Bounds on He₄⁶⁺ (trans chain, R = 1.25 bohr) carried over from other molecules

Two electrons move in the continuum around fixed nuclei: He(1), He(2), He(3) and He(4) form a chain with bonds R, bond angles of 120° and a dihedral angle of 180°, where R = 1.25. In atomic units Ĥ = h₁ + h₂ + 1/r₁₂, with h = −∇²/2 − 2/r_He(1) − 2/r_He(2) − 2/r_He(3) − 2/r_He(4). Energies omit the nuclear repulsion, 3·4/1.25 + 2·4/2.165 + 4/3.307 ≈ 14.505. The point group is C2h, with He(1) at (1.25, 1.08, 0), He(2) at (0.63, 0, 0), He(3) at (−0.63, 0, 0) and He(4) at (−1.25, −1.08, 0). How well do certified results for other charges and sizes bound the energy E of its lowest singlet and triplet, with no new integral?

Bounds are rounded outwards (lower ones down, upper ones up), with L/κ and its weighted sum rounded down and the cost of missing charge up. Percentages come from the printed numbers.

Let another molecule have the certified lower bound L, and fit on some of these centres when enlarged κ times. Scaling gives κT − ΣZ/r + 1/r₁₂ ≥ L/κ with its charges Z, where T is the kinetic energy. Averaging over equivalent placings shares those charges out. From a library of solved molecules of comparable charge and size, a linear program picks some, with weights w that use no more repulsion than Ĥ has (Σw ≤ 1), and leave a share t = 1 − Σwκ ≥ 0 of T. If charges totalling z are missing once w is rounded down, they and tT are bounded like a hydrogenic atom, which costs z²/t for singlets and 5z²/(8t) for triplets. Then E is at least Σ wL/κ less that cost. Each row names a molecule, its charges and the centres that it is put on, and κ is the first two centres' distance here over that in the molecule (rounded up if irrational).

singlets of diatomics | L | κ | Z at He(1) | Z at He(2) | L/κ | w
Li₂⁴⁺ (3, 3) on He(1), He(3) | −10.670 | 2.165064/3 ≈ 0.72169 | 1.5 | 1.5 | −14.785 | 0.666
C₂¹⁰⁺ (6, 6) on He(1), He(3) | −44.857 | 2.165064/1.25 ≈ 1.73206 | 3 | 3 | −25.899 | 0.13
C₂¹⁰⁺ (6, 6) on He(1), He(3) | −43.354 | 2.165064/1.5 ≈ 1.44338 | 3 | 3 | −30.037 | 0.202
weighted sum |  | 0.9973761 | 1.995 | 1.995 | −19.2812 | 0.998

With z = 2·0.005 + 2·0.005 and t = 0.0026239, E ≥ −19.2812 − 0.1525 = −19.4337.

singlets of up to three centres | L | κ | Z at He(1) | Z at He(2) | L/κ | w
He₃⁴⁺ (2, 2, 2) on He(1), He(2), He(3) | −7.411 | 1.25/2 = 0.625 | 1 | 2 | −11.858 | 0.548
Li₃⁷⁺ (3, 3, 3) on He(1), He(2), He(3) | −16.065 | 1.25/1.5 = 5/6 | 1.5 | 3 | −19.278 | 0.209
Be₂Li⁹⁺ (4, 3, 4) on He(1), He(2), He(3) | −30.427 | 1.25/0.8 = 1.5625 | 2 | 3.5 | −19.474 | 0.077
C₂¹⁰⁺ (6, 6) on He(1), He(4) | −43.354 | 3.307189/1.5 ≈ 2.2048 | 6 | 0 | −19.664 | 0.163
weighted sum |  | 29890847/30000000 | 1.9935 | 1.9925 | −15.2321 | 0.997

With z = 2·0.0065 + 2·0.0075 and t = 109153/30000000, E ≥ −15.2321 − 0.2155 = −15.4476.

singlets of up to four centres | L | κ | Z at He(1) | Z at He(2) | L/κ | w
Be₃¹⁰⁺ (4, 4, 4) on He(1), He(2), He(3) | −35.433 | 1.25/0.8 = 1.5625 | 2 | 4 | −22.678 | 0.197
Be₃¹⁰⁺ (4, 4, 4) on He(1), He(2), He(3) | −27.412 | 1.25/1.25 = 1 | 2 | 4 | −27.412 | 0.135
He₂H₂⁴⁺ (2, 1, 1, 2) on He(1), He(2), He(3), He(4) | −7.023 | 1.25/1.5 = 5/6 | 2 | 1 | −8.428 | 0.666
weighted sum |  | 0.9978125 | 1.996 | 1.994 | −13.7813 | 0.998

With z = 2·0.004 + 2·0.006 and t = 0.0021875, E ≥ −13.7813 − 0.1829 = −13.9642. From above, the library's best singlet trial function for this shape, that of He₂H₂⁴⁺ (1, 2, 2, 1) on He(1), He(2), He(3), He(4), with κ = 5/6, has T ≤ 3.567, 1/r₁₂ ≤ 0.832 and Σ1/r ≥ 1.065 at He(1)/He(4) and 2.675 at He(2)/He(3), so E ≤ 3.567/(5/6)² + (0.832 − 4·1.065 − 4·2.675)/(5/6) ≤ −11.817.

triplets of diatomics | L | κ | Z at He(1) | Z at He(2) | L/κ | w
Li₂⁴⁺ (3, 3) on He(1), He(3) | −10.670 | 2.165064/3 ≈ 0.72169 | 1.5 | 1.5 | −14.785 | 0.666
C₂¹⁰⁺ (6, 6) on He(1), He(3) | −44.837 | 2.165064/1.25 ≈ 1.73206 | 3 | 3 | −25.887 | 0.13
C₂¹⁰⁺ (6, 6) on He(1), He(3) | −43.352 | 2.165064/1.5 ≈ 1.44338 | 3 | 3 | −30.036 | 0.202
weighted sum |  | 0.9973761 | 1.995 | 1.995 | −19.2794 | 0.998

With z = 2·0.005 + 2·0.005 and t = 0.0026239, E ≥ −19.2794 − 0.0953 = −19.3747.

triplets of up to three centres | L | κ | Z at He(1) | Z at He(2) | L/κ | w
He₃⁴⁺ (2, 2, 2) on He(1), He(2), He(3) | −7.241 | 1.25/2 = 0.625 | 1 | 2 | −11.586 | 0.565
Li₃⁷⁺ (3, 3, 3) on He(1), He(2), He(3) | −15.716 | 1.25/1.5 = 5/6 | 1.5 | 3 | −18.860 | 0.069
Be₃¹⁰⁺ (4, 4, 4) on He(1), He(2), He(3) | −33.378 | 1.25/0.8 = 1.5625 | 2 | 4 | −21.362 | 0.165
B₂⁸⁺ (5, 5) on He(1), He(4) | −29.508 | 3.307189/2 ≈ 1.6536 | 5 | 0 | −17.845 | 0.2
weighted sum |  | 0.9991575 | 1.9985 | 1.997 | −14.9412 | 0.999

With z = 2·0.0015 + 2·0.003 and t = 0.0008425, E ≥ −14.9412 − 0.0601 = −15.0013.

triplets of up to four centres | L | κ | Z at He(1) | Z at He(2) | L/κ | w
Be₃¹⁰⁺ (4, 4, 4) on He(1), He(2), He(3) | −33.378 | 1.25/0.8 = 1.5625 | 2 | 4 | −21.362 | 0.197
Be₃¹⁰⁺ (4, 4, 4) on He(1), He(2), He(3) | −26.903 | 1.25/1.25 = 1 | 2 | 4 | −26.903 | 0.135
He₂H₂⁴⁺ (2, 1, 1, 2) on He(1), He(2), He(3), He(4) | −7.011 | 1.25/1.5 = 5/6 | 2 | 1 | −8.414 | 0.666
weighted sum |  | 0.9978125 | 1.996 | 1.994 | −13.4440 | 0.998

With z = 2·0.004 + 2·0.006 and t = 0.0021875, E ≥ −13.4440 − 0.1143 = −13.5583. From above, the library's best triplet trial function for this shape, that of HeH₃³⁺ (1, 2, 1, 1) on He(1), He(2), He(3), He(4), with κ = 5/6, has T ≤ 3.035, 1/r₁₂ ≤ 0.502 and Σ1/r ≥ 1.127 at He(1), 2.543 at He(2), 1.783 at He(3) and 1.271 at He(4), so E ≤ 3.035/(5/6)² + (0.502 − 2·1.127 − 2·2.543 − 2·1.783 − 2·1.271)/(5/6) ≤ −11.164.

Solving this system directly shows the losses. In brackets is each bound's distance from the direct upper bound, relative to the ionization energy (the ion's ground energy, from a separate trial function, less this level's upper bound: −6.528 + 12.072 = 5.544 for ¹Ag, −6.528 + 11.583 = 5.055 for ³Bu):

spin | direct enclosure | direct, without electron repulsion | carried lower bounds | carried upper bound
singlet | [−12.0726035, −12.0725245] | −13.060 (18%) | −19.4337 (133%), −15.4476 (61%), −13.9642 (34%) | −11.817 (4.6%)
triplet | [−11.5836262, −11.5835488] | −12.194 (12%) | −19.3747 (154%), −15.0013 (68%), −13.5583 (39%) | −11.164 (8.3%)